Raising a lower bound a few Pauli strings at a time: one Ge–C σ bond and two Ge–H σ bonds of methylgermane

Methylgermane (CH₆Ge, SMILES C[GeH3]). Bond lengths in Å: C–Ge 1.96; Ge–H7, Ge–H8 1.49. We keep 6 electrons in 6 delocalized RHF/def2-SVP orbitals, named by their main parts, and freeze the other 38. Filled in the mean field: 1 = σ(C–Ge) + σ(Ge–H7) + σ(Ge–H8), 2 = σ(C–Ge) − σ(Ge–H7) − σ(Ge–H8), 3 = σ(Ge–H7) − σ(Ge–H8). Empty: 4 = σ*(C–Ge), 5 = σ*(Ge–H7) − σ*(Ge–H8), 6 = σ*(Ge–H7) + σ*(Ge–H8).

We keep only the states in which each of the orbital pairs (1, 5), (2, 4) and (3, 6) holds one up and one down electron. Each electron is then a qubit, which is 0 in the first orbital of its pair and 1 in the second. Qubits 1, 2 and 3 are the pairs' up electrons, and 4, 5 and 6 their down electrons. Leaving out states can only raise the energy, so a lower bound for these qubits is not one for the whole active space. In Pauli strings, with rounded coefficients in millihartree and without its constant or any very small terms, H is defined as the average of this sum and its image under the exchange of qubits 1 ↔ 4, 2 ↔ 5 and 3 ↔ 6:
−753 Z1 − 23 X2 − 519 Z2 − 542 Z3 + 5 Z1X2 − 34 Z1Z2 − 43 X1X3 − 39 Y1Y3 − 35 Z1Z3 + 33 X1X4 + 3 X1Z4 + 19 Z1Z4 + 33 Z1X5 − 2 Z1Z5 + 60 X1X6 − 2 X1Z6 + 4 Z1X6 − 7 Z1Z6 − 15 Z2Z3 + 79 X2X5 − 19 X2Z5 + 10 Z2Z5 + 3 X2Z6 + 2 Z2Z6 + 71 X3X6 − 4 X3Z6 + 11 Z3Z6

E₀ is the lowest eigenvalue of this H. Its energy is linear in the moments, the expectation values of Pauli strings. As H is real, we can take the state to be real, so that strings with an odd number of Y's have moment zero. We also average the state over the exchange, so that a string and its image have the same moment. Minimizing ⟨H⟩ over all values of the moments that meet a chosen set of necessary conditions is a semidefinite program, and gives a lower bound (the moment or sum-of-squares hierarchy, or bootstrap).

The conditions that we impose are:
- Box bounds: every moment is within ±1.
- The square O†O has ⟨O†O⟩ ≥ 0 for every real combination O of the operators in a chosen basis, so that their moment matrix ⟨A†B⟩ is positive semidefinite. The basis can hold 1 and any string on one or two qubits, times i if it has an odd number of Y's. Products follow from X² = Y² = Z² = 1, XY = iZ, YZ = iX and ZX = iY. A moment enters the program when it first appears in H or in a condition, so a larger basis can bring new unknowns. So we test a candidate on the known part of its matrix, leaving out the operators whose products with it are new moments.

This H is small enough to diagonalize, so we do that first. To make a trial state, we take the main kets of the exact lowest state, and optimize and round their amplitudes. This trial state, which we don't normalize, gives an upper bound. Its kets give the qubits in order, with Z = 1 on 0 and Z = −1 on 1.
ψ = 200|000000⟩ − 14|010010⟩ − 12|001001⟩ − 5|001100⟩ − 5|100001⟩ − 4|100100⟩ + |101000⟩ + |000101⟩ + |011011⟩
Its energy is U ≈ −1876.998, and its correlation energy, counted from its first ket, is 12.0. By the gap we mean U minus the lower bound, and by a gain or loss a rise or fall of the lower bound. We also use E₀ to judge our progress and decide when to stop.

We start with these operators in the basis:
Basis: 1
The bound is then −2370.

At each step we look for single operators or small groups that would rule out the current minimizer, and shortlist them, mainly by cheap estimates that use ψ. We try each candidate by solving again, and keep the one that raises the bound most per operator. Those that we show or work through are picked afterwards: the winner, and a sample that favours large gains and violations. Choices are made before rounding, and ties or very near ties are broken arbitrarily. Gains, losses and computed bounds follow from the rounded gaps, so a very small gain or loss shows as zero. Moments, matrix entries, weights and other diagnostics are each rounded from unrounded values, so they can disagree in the last digits, or show as zero when small. Numbers are computed in floating point unless they are called proved. Proved bounds are rounded outwards, and the windows between them come from the printed numbers, as do percentages. By the minimizer we mean the optimal moments, taken near their analytic centre if they aren't unique.

The dual solution is a certificate: it writes ⟨H⟩ as the bound plus nonnegative terms, such as weighted squares. A term's slack is its value in ψ, so the slacks add up to the gap and show where the bound, or ψ, falls short. In a tight certificate, an operator's square can therefore have a large weight only if the operator nearly annihilates ψ. A certificate's split into squares isn't unique, so squares that we quote in different places can come from different splits.

Step 1. The gap is 493. We try 12 candidates, and show 10.
Terms with most slack, taking at most one from each block: 79(1 + ⟨X2X5⟩) has 68; 71(1 + ⟨X3X6⟩) has 62; 60(1 + ⟨X1X6⟩) has 57.
(a) The minimizer has ⟨X2⟩ = 1 (0.00 in ψ; coefficient −23 in ⟨H⟩, counting every term with this moment), ⟨Z1X2⟩ = −1 (0.00 in ψ; coefficient 5 in ⟨H⟩), ⟨Z1X5⟩ = −1 (0.00 in ψ; coefficient 33 in ⟨H⟩), ⟨Z1⟩ = 1 and ⟨X2X5⟩ = −1. For O = Z1 + X2 + X5 − 1,
⟨O†O⟩ = 4 + 2⟨Z1X2⟩ + 2⟨Z1X5⟩ − 2⟨Z1⟩ + 2⟨X2X5⟩ − 4⟨X2⟩ = 4.00 − 2.00 − 2.00 − 2.00 − 2.00 − 4.00 = −8.00, against 1.7 in ψ.
Adding Z1, X2 and X5 would constrain ⟨X2X5⟩, ⟨Z1X5⟩, ⟨X2⟩, ⟨Z1X2⟩ and ⟨Z1⟩, whose box-bound terms have slack 68 + 33 + 23 + 5 + 2 = 131. They gain 60, though none of them helps alone.
(b) The minimizer has ⟨Z1Z2⟩ = 1. For O = X2Z4 − 0.7 X2Z5 + 0.7 Z4X5,
⟨O†O⟩ = 1.98 − 1.4⟨Z1Z2⟩ + 1.4⟨X2X5⟩ = 1.98 − 1.40 − 1.40 = −0.82, against 0.40 in ψ.
Adding X2Z4, X2Z5 and Z4X5 would constrain ⟨X2X5⟩, ⟨Z1X5⟩, ⟨X2Z5⟩ and ⟨Z1X2⟩, whose box-bound terms have slack 68 + 33 + 19 + 5 = 125. They gain 56, though none of them helps alone.
Gains from other candidates: X2, Z4 and X5 → 60; X2, Z1X2 and X2X5 → 60; X2, X2Z4 and X2X5 → 60; Z2 and iY2X5 → 73; Z4, X2Z4 and Z4X5 → 60; X5, X2X5 and Z4X5 → 60; Z5 and iX2Y5 → 73; X1X3 and Y1Y3 → 58.
We keep Z2 and iY2X5. To see why Z2 and the constant go together, note that Z2|000000⟩ = |000000⟩. So this ket of ψ is annihilated by Z2 − 1. Its square averages to 0.020 in ψ, against 1.0 for Z2 alone. The new certificate has Z2 in the square of Z2 + 0.15 iY2X5 − 0.99, with weight 262, and its cross terms with Z2 supply all of the coefficient 79 of ⟨X2X5⟩ in ⟨H⟩.

Step 2. The gap is 420. We try 28 candidates, and show 8.
(a) The minimizer has ⟨Z1X2⟩ = −1 (0.00 in ψ; coefficient 5 in ⟨H⟩), ⟨Z1X5⟩ = −1 (0.00 in ψ; coefficient 33 in ⟨H⟩) and ⟨X2X5⟩ = −0.15. For O = iY2Z4 + 0.7 Z2 + 0.7 iY2X5,
⟨O†O⟩ = 1.98 + 1.4⟨Z1X5⟩ + 1.4⟨Z1X2⟩ + 0.98⟨X2X5⟩ = 1.98 − 1.40 − 1.40 − 0.15 = −0.97, against 1.8 in ψ.
Adding iY2Z4 would constrain ⟨Z1X5⟩ and ⟨Z1X2⟩, whose box-bound terms have slack 33 + 5 = 38. It gains 37.
(b) The minimizer has ⟨X2⟩ = 1 (0.00 in ψ; coefficient −23 in ⟨H⟩) and ⟨Z1⟩ = 1. For O = Z1 + X5 − 1,
⟨O†O⟩ = 3 + 2⟨Z1X5⟩ − 2⟨Z1⟩ − 2⟨X2⟩ = 3.00 − 2.00 − 2.00 − 2.00 = −3.00, against 1.0 in ψ.
Adding Z1 and X5 would constrain ⟨Z1X5⟩, ⟨X2⟩, ⟨X2Z5⟩ and ⟨Z1⟩, whose box-bound terms have slack 33 + 23 + 19 + 2 = 77. They gain 67, and separately they gain 0 and 0.
Gains from other candidates: X2 and iZ1Y2 → 63; iY2 and iZ1Y2 → 60; Z6 → 4; iY2Z5 → 19; iZ2Y5 → 6; Z2Z6 → 4.
We keep iY2Z4.

Step 3. The gap is 383. We try 29 candidates, and show 9.
(a) The minimizer has ⟨Y1Y3⟩ = 1 (−0.01 in ψ; coefficient −39 in ⟨H⟩), ⟨X1X3⟩ = 1 (0.01 in ψ; coefficient −43 in ⟨H⟩) and ⟨Z1Z3⟩ = 1. For O = X4X6 + Y4Y6 − 1,
⟨O†O⟩ = 3 − 2⟨Z1Z3⟩ − 2⟨X1X3⟩ − 2⟨Y1Y3⟩ = 3.00 − 2.00 − 2.00 − 2.00 = −3.00, against 1.0 in ψ.
Adding X4X6 and Y4Y6 would bring in 4 new moments, and constrain ⟨X1X3⟩ and ⟨Y1Y3⟩, whose box-bound terms have slack 42 + 39 = 81. They gain 58, though neither helps alone.
(b) The minimizer has ⟨Z1Z4⟩ = −1 (1.00 in ψ), ⟨X2⟩ = 1 (0.00 in ψ; coefficient −23 in ⟨H⟩), ⟨Z1X2⟩ = −0.93 (0.00 in ψ; coefficient 5 in ⟨H⟩), ⟨Z1⟩ = 1 and ⟨Z1X5⟩ = 0.08. For O = iY2 − iZ1Y2 − 0.8 iY2Z4 − 0.7 Z2,
⟨O†O⟩ = 3.13 − 3.6⟨Z1⟩ − 1.4⟨X2⟩ + 1.6⟨Z1Z4⟩ + 1.4⟨Z1X2⟩ + 1.12⟨Z1X5⟩ = 3.13 − 3.60 − 1.40 − 1.60 − 1.30 + 0.09 = −4.68, against 1.1 in ψ.
Adding iY2 and iZ1Y2 would constrain ⟨Z1Z4⟩, ⟨X2⟩ and ⟨Z1⟩, whose box-bound terms have slack 38 + 23 + 2 = 63. They gain 62, and separately they gain 24 and 0.
Gains from other candidates: X2 → 28; iY2 → 24; Z5 → 19; Z6 → 4; Z1X2 → 0; X1X3 and Y1Y3 → 58; Y4Y6 and Z4Z6 → 58.
We keep iY2 and iZ1Y2. Note that iY2|000000⟩ = iY2Z4|000000⟩. So this ket of ψ is annihilated by iY2 − iY2Z4. Its square averages to 0.004 in ψ, against 1.0 for iY2 alone. The new certificate has iY2 in the square of iY2 − 0.5 iY2Z4 − 0.5 iZ1Y2 − 0.03 Z2 − 0.005 iY2X5 + …, with weight 289, and its cross terms with iY2 supply all of the coefficient −23 of ⟨X2⟩ in ⟨H⟩.

Step 4. The gap is 321. We try 30 candidates, and show 9.
(a) The minimizer has ⟨Z2Z6⟩ = −1 (0.98 in ψ), ⟨Z2⟩ = 0.99 and ⟨Z3⟩ = 1. For O = Z2 − Z2Z6 − 1,
⟨O†O⟩ = 3 − 2⟨Z3⟩ − 2⟨Z2⟩ + 2⟨Z2Z6⟩ = 3.00 − 2.00 − 1.98 − 2.00 = −2.98, against 1.0 in ψ.
Adding Z2Z6 would bring in the new moments ⟨Z1X2Z6⟩, ⟨Z1Z3X5⟩ and ⟨X2Z3X5⟩, and constrain ⟨Z3⟩, ⟨Z2Z6⟩ and ⟨X2Z6⟩, whose box-bound terms have slack 5 + 4 + 3 = 12. It gains 7.
(b) The minimizer has ⟨Z2Z5⟩ = −1 (1.00 in ψ). For O = Z2 − Z2Z5 − 1,
⟨O†O⟩ = 3 − 4⟨Z2⟩ + 2⟨Z2Z5⟩ = 3.00 − 3.96 − 2.00 = −2.96, against 1.0 in ψ.
Adding Z2Z5 would bring in the new moments ⟨Z1X2Z5⟩ and ⟨Z1Z2X5⟩, and constrain ⟨Z2Z5⟩ and ⟨X2Z5⟩, whose box-bound terms have slack 20 + 19 = 39. It gains 38.
Gains from other candidates: X2 → 19; Z3 and iY3X6 → 66; X5 → 19; Z5 → 19; Z6 → 4; iY2Z3 → 3; iY2Z6 → 3.
We keep Z2Z5. Note that Z2Z5|000000⟩ = Z2|000000⟩. So this ket of ψ is annihilated by Z2Z5 − Z2. Its square averages to 0.020 in ψ, against 1.0 for Z2Z5 alone. The new certificate has Z2Z5 in the square of Z2 − 0.97 Z2Z5 + 0.15 iY2X5 + 0.05 iY2 + …, with weight 198, and its cross terms with Z2Z5 supply all of the coefficient −19 of ⟨X2Z5⟩ in ⟨H⟩.

In tables, O combines the new operators, and perhaps some already in the basis, so that its square has a negative average at the minimizer.

Step 5. The gap is 282.6. We try 31 candidates, and show 8.
Terms with most slack: 71(1 + ⟨X3X6⟩) has 62; 60(1 + ⟨X1X6⟩) has 57; 43(1 − ⟨X1X3⟩) has 42.
The off-diagonal moments that lower the minimizer's energy most, relative to ψ, are ⟨X3X6⟩ = −1 (−0.12 in ψ; coefficient 71 in ⟨H⟩), ⟨X1X6⟩ = −1 (−0.05 in ψ; coefficient 60 in ⟨H⟩), ⟨X1X3⟩ = 1 (0.01 in ψ; coefficient −43 in ⟨H⟩) and ⟨Y1Y3⟩ = 1 (−0.01 in ψ; coefficient −39 in ⟨H⟩).
add | O | ⟨O†O⟩ | in ψ | gain
X2, iY2Z6 | X2 + iZ1Y2 − iY2Z6 | −3.0 | 1.0 | 8.0
Z3, iY3X6 | Z3 + 0.7 iY3X6 − 0.7 | −0.82 | 0.42 | 66.6
Z6 | Z2 + Z6 − 1 | −3.0 | 1.0 | 3.9
X1X3, Z1Z3 | X1X3 + Z1Z3 − 1 | −3.0 | 1.0 | 57.8
Z2Z3 | Z2Z3 + Z2Z5 − 1 | −3.0 | 1.0 | 4.1
Z2Z6 | Z2Z5 − Z2Z6 − 1 | −3.0 | 1.0 | 7.2
Z3X5 | Z2Z5 − Z3X5 − 1.4 | −1.6 | 1.2 | 2.9
Y4Y6, Z4Z6 | Y4Y6 + Z4Z6 − 1 | −3.0 | 1.0 | 57.8
We keep Z3 and iY3X6. Note that Z3|000000⟩ = |000000⟩. So this ket of ψ is annihilated by Z3 − 1. Its square averages to 0.017 in ψ, against 1.0 for Z3 alone. The new certificate has Z3 in the square of Z3 + 0.13 iY3X6 − 0.03 Z2 − 0.97 + …, with weight 281, and its cross terms with Z3 supply all of the coefficient 71 of ⟨X3X6⟩ in ⟨H⟩.

Step 6. The gap is 216.0. We try 31 candidates, and show 10.
(a) The minimizer has ⟨Z2Z6⟩ = −1 (0.98 in ψ), ⟨Z2⟩ = 0.99 and ⟨Z3⟩ = 0.99. For O = Z3 + Z5 − 1,
⟨O†O⟩ = 3 + 2⟨Z2Z6⟩ − 2⟨Z3⟩ − 2⟨Z2⟩ = 3.00 − 2.00 − 1.98 − 1.98 = −2.96, against 1.0 in ψ.
Adding Z5 would bring in the new moment ⟨Y2Y5⟩, and constrain ⟨Z2Z6⟩, whose box-bound term has slack 4. It gains 4.1.
(b) The minimizer has ⟨X1X6⟩ = −1 (−0.05 in ψ; coefficient 60 in ⟨H⟩). For O = Z3 + 0.7 iY3X4 − 0.7,
⟨O†O⟩ = 1.98 + 1.4⟨X1X6⟩ − 1.4⟨Z3⟩ = 1.98 − 1.40 − 1.39 = −0.81, against 0.52 in ψ.
Adding iY3X4 would bring in the new moments ⟨X1Y5Y6⟩, ⟨X1X2Y5Y6⟩ and ⟨Z1Y2Y3X4⟩, and constrain ⟨X1X6⟩ and ⟨X1X3⟩, whose box-bound terms have slack 57 + 42 = 99. It gains 49.3.
Gains from other candidates: Z1 and iY1X3 → 80.3; Z6 → 25.6; iY1X6 → 4.5; X2Z6 → 2.9; Z2Z6 → 6.8; X3X4 → 49.3; X3Z4 → 3.5; iY3Z4 → 3.5.
We keep iY3X4. The new certificate has iY3X4 in the square of Z3 + 0.53 iY3X4 − 0.3 iY3X6 − 0.93 + …, with weight 57, and its cross terms with iY3X4 supply all of the coefficient 60 of ⟨X1X6⟩ in ⟨H⟩.

Step 7. The gap is 166.7. We try 30 candidates, and show 7.
Terms with most slack: 39(1 − ⟨Y1Y3⟩) has 39; 33(1 + ⟨X1X4⟩) has 32.
Off the diagonal, the energy is lowered most by ⟨X1X3⟩ = 1 (0.01 in ψ; coefficient −43 in ⟨H⟩), ⟨Y1Y3⟩ = 1 (−0.01 in ψ; coefficient −39 in ⟨H⟩) and ⟨X1X4⟩ = −1 (−0.04 in ψ; coefficient 33 in ⟨H⟩).
add | O | ⟨O†O⟩ | in ψ | gain
X5 | Z3 − 0.7 Z2 + 0.7 X5 | −0.87 | 0.61 | 3.4
Z6 | Z2 + Z6 − 1 | −2.9 | 1.0 | 25.4
X1X3 | Z3 + X1X3 − 1.4 | −1.6 | 1.1 | 39.1
iX1Y3, iY1X3 | Z3 − iX1Y3 + iY1X3 | −3.0 | 1.0 | 103.2
Z2Z6 | Z2 − Z2Z6 − 1 | −2.9 | 1.0 | 6.5
Y3Y4 | iY3X4 − 0.7 Y3Y4 − 0.7 iY3X6 | −0.82 | 0.56 | 50.4
Y3Y6 | iY3X6 − 0.7 iY3X4 − 0.7 Y3Y6 | −0.78 | 0.57 | 41.6
We keep iX1Y3 and iY1X3. Note that iX1Y3|000000⟩ = iY1X3|000000⟩. So this ket of ψ is annihilated by iX1Y3 − iY1X3. Its square averages to 0.021 in ψ, against 1.0 for iX1Y3 alone. The new certificate has iX1Y3 in the square of iX1Y3 − 0.97 Z3 − 0.63 iY1X3 + 0.59 iY3X4 + 0.82 + …, with weight 28, and its cross terms with iX1Y3 supply all of the coefficient 33 of ⟨X1X4⟩ in ⟨H⟩.

Step 8. The gap is 63.5. We try 29 candidates, and show 6.
Off the diagonal, the energy is lowered most by ⟨X1X4⟩ = −0.78 (−0.04 in ψ; coefficient 33 in ⟨H⟩), ⟨X1X6⟩ = −0.20 (−0.05 in ψ; coefficient 60 in ⟨H⟩), ⟨X1X3⟩ = 0.16 (0.01 in ψ; coefficient −43 in ⟨H⟩) and ⟨Z1X6⟩ = −1 (0.00 in ψ; coefficient 4 in ⟨H⟩).
add | O | ⟨O†O⟩ | in ψ | gain
X5 | Z3 − 0.7 Z2 + 0.7 X5 | −0.86 | 0.61 | 3.4
Z6 | Z2 + Z6 − 1 | −2.9 | 1.0 | 25.1
Y1Y3 | iX1Y3 − 0.8 Y1Y3 + 0.6 iY3X4 | −0.54 | 0.36 | 20.2
iY2Z3 | iY2Z3 − 0.7 iY2Z4 + 0.7 iY2X5 | −0.86 | 0.59 | 14.4
Z2Z6 | Z2 − Z2Z6 − 1 | −2.9 | 1.0 | 6.4
iZ3Y4 | iY3X4 − 0.8 iZ3Y4 + 0.6 iX1Y3 | −0.54 | 2.0 | 3.8
We keep Z6.

Step 9. The gap is 38.4. We try 29 candidates, and show 12.
(a) The minimizer has ⟨X3Z6⟩ = 1 (0.00 in ψ; coefficient −4 in ⟨H⟩), ⟨X1Z6⟩ = 1 (0.00 in ψ; coefficient −2 in ⟨H⟩), ⟨X1X3⟩ = 0.17 and ⟨Y3Y6⟩ = −0.14. For O = X3 − 0.6 Z6 + 0.6 iY3X6 + 0.5 iY3X4,
⟨O†O⟩ = 1.97 − 2.4⟨X3Z6⟩ − ⟨X1Z6⟩ + 0.72⟨Y3Y6⟩ + 0.6⟨X1X3⟩ = 1.97 − 2.40 − 1.00 − 0.10 + 0.10 = −1.43, against 2.1 in ψ.
Adding X3 would bring in 4 new moments, and constrain ⟨X3Z6⟩ and ⟨X1Z6⟩, whose box-bound terms have slack 4.0 + 2.0 = 6.0. It gains 4.5.
(b) The minimizer has ⟨X1X4⟩ = −0.79 (−0.04 in ψ; coefficient 33 in ⟨H⟩) and ⟨Z1⟩ = 1. For O = iX1Y3 − 0.8 Y1Y3 + 0.6 iY3X4,
⟨O†O⟩ = 2 − 1.6⟨Z1⟩ + 1.2⟨X1X4⟩ = 2.00 − 1.60 − 0.95 = −0.55, against 0.36 in ψ.
Adding Y1Y3 would bring in the new moments ⟨Y1Z2Y3⟩, ⟨Y1Y3Z6⟩ and ⟨Y1Z2Y3Z5⟩. It gains 20.6.
Gains from other candidates: X2 → 4.0; X6, iX1Y6 and iZ1Y6 → 10.0; iZ1Y3 → 2.8; Z1X6 → 3.1; iY2Z6 → 14.6; X3Z4 → 3.5; Y3Y4 → 20.4; iZ3Y4 → 3.8; Z3X5 → 3.0; Z3X6 → 3.2.
We keep Y1Y3.

Step 10. The gap is 17.75. We try 29 candidates, and show 9.
Off the diagonal, the energy is lowered most by ⟨Z1X6⟩ = −1 (0.00 in ψ; coefficient 4 in ⟨H⟩), ⟨X3Z6⟩ = 1 (0.00 in ψ; coefficient −4 in ⟨H⟩), ⟨X1Z4⟩ = −1 (0.00 in ψ; coefficient 3 in ⟨H⟩) and ⟨X2Z6⟩ = −1 (0.00 in ψ; coefficient 3 in ⟨H⟩).
add | O | ⟨O†O⟩ | in ψ | gain
X2 | X2 + Z6 + 0.6 iZ1Y2 − 0.6 Z2Z5 | −1.7 | 0.34 | 3.78
X3 | X3 − 0.6 Z6 + 0.6 iY3X4 + 0.6 iY3X6 | −1.6 | 2.2 | 4.16
iX1Y2 | iY2Z4 + 0.7 iX1Y2 − 0.7 iZ1Y2 | −0.80 | 0.58 | 2.52
iY1Z4 | iY1X3 − 0.7 Y1Y3 + 0.7 iY1Z4 | −0.81 | 0.59 | 3.51
Z1X6 | Z6 − Z1X6 − 1.4 | −1.6 | 1.2 | 3.57
iY2X4 | iZ1Y2 + 0.7 iY2X4 − 0.7 iY2Z4 | −0.80 | 0.58 | 2.52
iY3Z4 | iX1Y3 + iY3Z4 + 0.6 Z3 − 0.6 Y1Y3 | −1.7 | 1.5 | 6.46
X3Z6 | Z3 + X3Z6 − 1.4 | −1.6 | 1.2 | 3.98
iY3Z6 | iX1Y3 − iY3Z6 + 0.6 Z3 − 0.6 Y1Y3 | −1.7 | 1.5 | 5.68
We keep iY3Z4.

Step 11. The gap is 11.29. We try 29 candidates, and show 9.
Terms with most slack: 4.0(1 − ⟨X3Z6⟩) has 4.0; 3.0(1 + ⟨X2Z6⟩) has 3.0; 2.0(1 − ⟨X1Z6⟩) has 2.0.
(a) The minimizer has ⟨Z1X3⟩ = 0.96 (0.00 in ψ; coefficient 0 in ⟨H⟩) and ⟨Z3⟩ = 0.99. For O = Z6 − 0.7 iZ4Y6 − 0.7,
⟨O†O⟩ = 1.98 − 1.4⟨Z1X3⟩ − 1.4⟨Z3⟩ = 1.98 − 1.34 − 1.39 = −0.75, against 0.59 in ψ.
Adding iZ4Y6 would bring in 6 new moments. It gains 0.48.
(b) The minimizer has ⟨X1Z6⟩ = 1 (0.00 in ψ; coefficient −2 in ⟨H⟩), ⟨X3Z6⟩ = 1 (0.00 in ψ; coefficient −4 in ⟨H⟩), ⟨X1X3⟩ = 0.02, ⟨Z1Z3⟩ = 0.99, ⟨X1Z4⟩ = −0.05 and ⟨Z1X6⟩ = −0.13. For O = iY3Z6 − 0.6 Z3 − 0.6 iX1Y3 − 0.6 iY3Z4,
⟨O†O⟩ = 2.08 − 1.2⟨X3Z6⟩ − 1.2⟨X1Z6⟩ − 1.2⟨Z1Z3⟩ + 0.72⟨X1X3⟩ + 0.72⟨Z1X6⟩ + 0.72⟨X1Z4⟩ = 2.08 (diagonal) − 3.70 (cross terms) = −1.62, against 0.90 in ψ.
Adding iY3Z6 would bring in 5 new moments, and constrain ⟨X3Z6⟩ and ⟨X1Z6⟩, whose box-bound terms have slack 4.0 + 2.0 = 6.0. It gains 6.48.
Gains from other candidates: X1 → 0.55; Z1, iY1Z4 and iY1Z6 → 7.04; X3 → 6.20; X5 → 3.41; X2Z5 → 0.63; Z2Z6 → 2.99; X3X6 → 0.70.
We keep iY3Z6.

Step 12. The gap is 4.81. We try 29 candidates, and show 7.
Off the diagonal, the energy is lowered most by ⟨X2Z6⟩ = −1 (0.00 in ψ; coefficient 3 in ⟨H⟩), ⟨X2Z5⟩ = 0.10 (0.00 in ψ; coefficient −19 in ⟨H⟩) and ⟨X3X6⟩ = −0.135 (−0.120 in ψ; coefficient 71 in ⟨H⟩).
add | O | ⟨O†O⟩ | in ψ | gain
X2 | X2 + Z6 + 0.6 iZ1Y2 − 0.6 Z2Z5 | −1.7 | 0.34 | 3.78
X5 | Z3 − 0.7 Z2 + 0.7 X5 | −0.89 | 0.61 | 3.42
X2Z4, Z4Z6 | Z4Z6 + 0.7 X2Z4 − 0.7 | −0.84 | 0.59 | 3.62
X2Z5 | X2Z5 + 0.9 iY2 + 0.8 Z2 − 0.9 | −0.074 | 0.034 | 0.63
X2Z6 | Z6 − X2Z6 − 1.4 | −1.7 | 1.2 | 3.36
iY2Z6 | Z2 + iY2Z6 − 0.6 iZ1Y2 − 0.6 | −1.7 | 0.34 | 3.15
Z3X5 | Z3 − Z3X5 − 1.4 | −1.7 | 1.2 | 2.96
We keep X2.

If a square averages to −v at the minimizer, forcing it up to zero should raise the bound by about kv²/2, where k is its stiffness. A new operator often gains more than that, since it allows other squares too. One extra solve gives the stiffness of every square: 1/k = gᵀ(∇²Φ)⁻¹g, where g is the gradient of that average with respect to the independent moments, and Φ = −μ Σ log det is the interior-point solver's barrier, summed over the blocks and scalar inequalities, at the central path's point with μ = gap/200. These estimates can be a poor guide, so we leave them out at steps where box bounds account for much of the gap, and out of a step's table, or its set of worked examples, if that has an estimate far above the gap.

Step 13. The gap is 1.026. We try 29 candidates, and show 10.
Terms with most slack: the square of iX1Y3 − 0.84 Y1Y3 + 0.64 Z3 − 0.45 iZ1Y2 + … with weight 29 has 0.47.
(a) The minimizer has ⟨Y3Y6⟩ = −0.13 (0.12 in ψ; coefficient 0 in ⟨H⟩), ⟨Z3⟩ = 0.99 and ⟨X3X6⟩ = −0.14. For O = Z3 + iY3X6 − Y3Y6 − 1,
⟨O†O⟩ = 4 + 2⟨X3X6⟩ − 4⟨Z3⟩ + 2⟨Y3Y6⟩ = 4.00 − 0.28 − 3.96 − 0.26 = −0.50, against 0.032 in ψ.
Adding Y3Y6 would bring in 6 new moments, and give the enlarged matrix the lowest eigenvalue −0.14, whose eigenvector's square has stiffness 160, which suggests a gain of 1.6, except that a gain can't exceed the gap. It gains 0.390.
(b) The minimizer has ⟨Z1Z2⟩ = 0.998 (0.988 in ψ), ⟨Z1Z5⟩ = 0.976 (0.988 in ψ) and ⟨Z2Z5⟩ = 1.000. For O = X2 + 0.5 iZ1Y2 + 0.5 iY2Z5,
⟨O†O⟩ = 1.5 − ⟨Z1Z2⟩ − ⟨Z2Z5⟩ + 0.5⟨Z1Z5⟩ = 1.5000 − 0.9980 − 1.0000 + 0.4880 = −0.0100, against 0.0059 in ψ.
Adding iY2Z5 would bring in 6 new moments, and give eigenvalue −0.017 and stiffness 3400, so we expect 0.49. It gains 0.175.
Gains from other candidates: Z1 → 0.422; X3 → 0.103; X5 → 0.330; iX3Y4 → 0.033; X3X6 → 0.367; iX3Y6 → 0.367; iZ3Y6 and iZ4Y6 → 0.472; Z3Z6 → 0.365.
We keep Z1.

Step 14. The gap is 0.604. We try 29 candidates, and show 7.
Terms with most slack: the square of Z3 + 0.96 iX1Y3 − 0.62 Z6 − 1.44 + … with weight 10 has 0.38.
add | lowest eigenvector of the enlarged matrix | eigenvalue −v | eigenvector's square in ψ | k | kv²/2 | gain
X1 | 0.7 Z3 − 0.5 Z1 + 0.4 iY1X3 + 0.09 X1 + … | −0.0081 | 0.011 | 480 | 0.016 | 0.040
iZ1Y3 | 0.6 iZ1Y3 − 0.4 iZ1Y2 + 0.4 iY2Z4 − 0.3 iY3Z4 + … | −0.13 | 0.005 | 0.54 | 0.005 | 0.063
iY1X6, Y1Y6 | 0.5 iY1X6 + 0.5 iY1X3 − 0.5 Y1Y6 − 0.5 Y1Y3 + … | −0.11 | 0.006 | 100 | 0.61 | 0.345
X3X6 | 0.6 Z6 − 0.5 iY3X6 − 0.5 X3X6 − 0.3 + … | −0.12 | 0.006 | 83 | 0.60 | 0.325
iX3Y6 | 0.5 iY3X6 − 0.5 iX3Y6 + 0.5 Z3 − 0.5 Z6 + … | −0.21 | 0.001 | 42 | 0.93 | 0.323
Y3Y6 | 0.6 Z3 + 0.5 iY3X6 − 0.5 Y3Y6 − 0.3 + … | −0.12 | 0.007 | 97 | 0.70 | 0.350
Z3Z6 | 0.6 Z3 − 0.5 Z3Z6 + 0.4 Z6 − 0.5 + … | −0.014 | 0.0075 | 2200 | 0.22 | 0.314
We keep Y3Y6.

Step 15. The gap is 0.254. We try 29 candidates, and show 6.
add | eigenvector | −v | in ψ | k | kv²/2 | gain
X1 | 0.8 Z3 − 0.4 Z6 − 0.4 Z1 + 0.1 X1 + … | −0.014 | 0.015 | 1400 | 0.14 | 0.037
X3 | 0.6 X3 − 0.6 iX1Y3 + 0.3 iY3Z6 + 0.3 Y1Y3 + … | −0.10 | 0.006 | 10 | 0.050 | 0.043
Z4 | 0.6 Z4 + 0.4 iY3Z6 − 0.4 iY3Z4 + 0.4 Z1 + … | −0.0056 | 0.0081 | 9500 | 0.15 | 0.137
X1Z3, X1Z6 | 0.5 X1Z3 − 0.5 X1Z6 − 0.5 Z1 + 0.5 + … | −0.078 | 0.0052 | 160 | 0.49 | 0.042
iY1Z3 | 0.9 Z1 − 0.3 Z6 − 0.2 Z2Z5 + 0.1 iY1Z3 + … | −0.017 | 0.018 | 1000 | 0.14 | 0.039
Z1X6 | 0.7 iY3Z6 − 0.7 iY3Z4 + 0.1 iY3X4 − 0.09 Z1X6 + … | −0.0075 | 0.014 | 2500 | 0.070 | 0.017
We keep Z4.

Step 16. The gap is 0.117. We try 30 candidates, and show 6.
add | eigenvector | −v | in ψ | k | kv²/2 | gain
X1 | 0.8 Z3 − 0.3 Z4 − 0.3 Z6 + 0.07 X1 + … | −0.0053 | 0.0056 | 1200 | 0.017 | 0.018
iY3 | 0.6 iY3 + 0.5 iY2Z4 − 0.5 iY2 − 0.3 iY3Z4 + … | −0.042 | 0.0027 | 0.59 | 0.001 | 0.013
X6 | 0.6 iY3Z4 − 0.6 iY3Z6 − 0.4 Z4 + 0.07 X6 + … | −0.0028 | 0.0051 | 1800 | 0.007 | 0.008
iY1Z3 | 0.9 Z1 − 0.2 iY1X3 − 0.2 Z6 + 0.08 iY1Z3 + … | −0.0051 | 0.0062 | 1000 | 0.013 | 0.018
iZ1Y3 | 0.6 iZ1Y3 + 0.4 iY2Z4 − 0.4 iZ1Y2 − 0.3 iY3Z4 + … | −0.10 | 0.005 | 0.20 | 0.001 | 0.019
iX3Y4 | 0.5 iY3X4 + 0.5 iY3Z6 − 0.5 iX3Y4 − 0.5 iY3Z4 + … | −0.037 | 0.010 | 64 | 0.044 | 0.022
We keep iX3Y4. The new certificate has iX3Y4 in the square of Z3 + 0.26 iY3X6 + 0.06 iX3Y4 − 0.99 + …, with weight 146.

With 20 operators added, the bound is −1877.093 and the gap is 0.095. We stop here, because little is left to gain in this way.

Putting every allowed operator into the basis would leave a gap of 0.051.

To see which of the first 15 choices still matter, we take each out of the final basis in turn:
operators | gain when added | loss if removed now
Z2, iY2X5 | 73 | 98.8
iY2Z4 | 37 | 0.274
iY2, iZ1Y2 | 62 | 1.118
Z2Z5 | 38 | 20.29
Z3, iY3X6 | 66.6 | 97.4
iY3X4 | 49.3 | 32.2
iX1Y3, iY1X3 | 103.2 | 36.7
Z6 | 25.1 | 28.96
Y1Y3 | 20.6 | 2.387
iY3Z4 | 6.46 | 7.02
iY3Z6 | 6.48 | 4.19
X2 | 3.78 | 3.59
Z1 | 0.422 | 0.371
Y3Y6 | 0.350 | 0.352
Z4 | 0.137 | 0.114

The sum-of-squares certificate for the conditions that we chose, rounded to rational numbers and verified in exact arithmetic, proves E₀ ≥ −1877.094. These are some of its main squares:
weight | operator | slack
374 | iX1Y3 − 0.98 Y1Y3 + 0.09 iY3X6 + 0.04 iY3X4 + … | 0.028
286 | Z2 − 0.46 Z2Z5 + 0.14 iY2X5 − 0.45 + … | 0.026
161 | Z3 + 0.23 iY3X6 − 0.14 Z1 − 0.83 + … | 0.016
98 | iY3X6 − 0.99 Y3Y6 + 0.15 Z6 + 0.07 Y1Y3 + … | 0.005
64 | Z2Z5 − 0.18 iY2 − 0.16 Z6 − 0.74 + … | 0.010
14 | Z6 + 0.88 Z1 − 0.83 iY1X3 − 2.45 + … | 0.010

With the trial state, we have proved −1877.094 ≤ E₀ ≤ −1876.998, a window of 0.096, or 0.80% of ψ's correlation energy. Our earlier diagonalization gave E₀ ≈ −1877.049, so the lower bound is off by 0.045 and the upper by 0.051.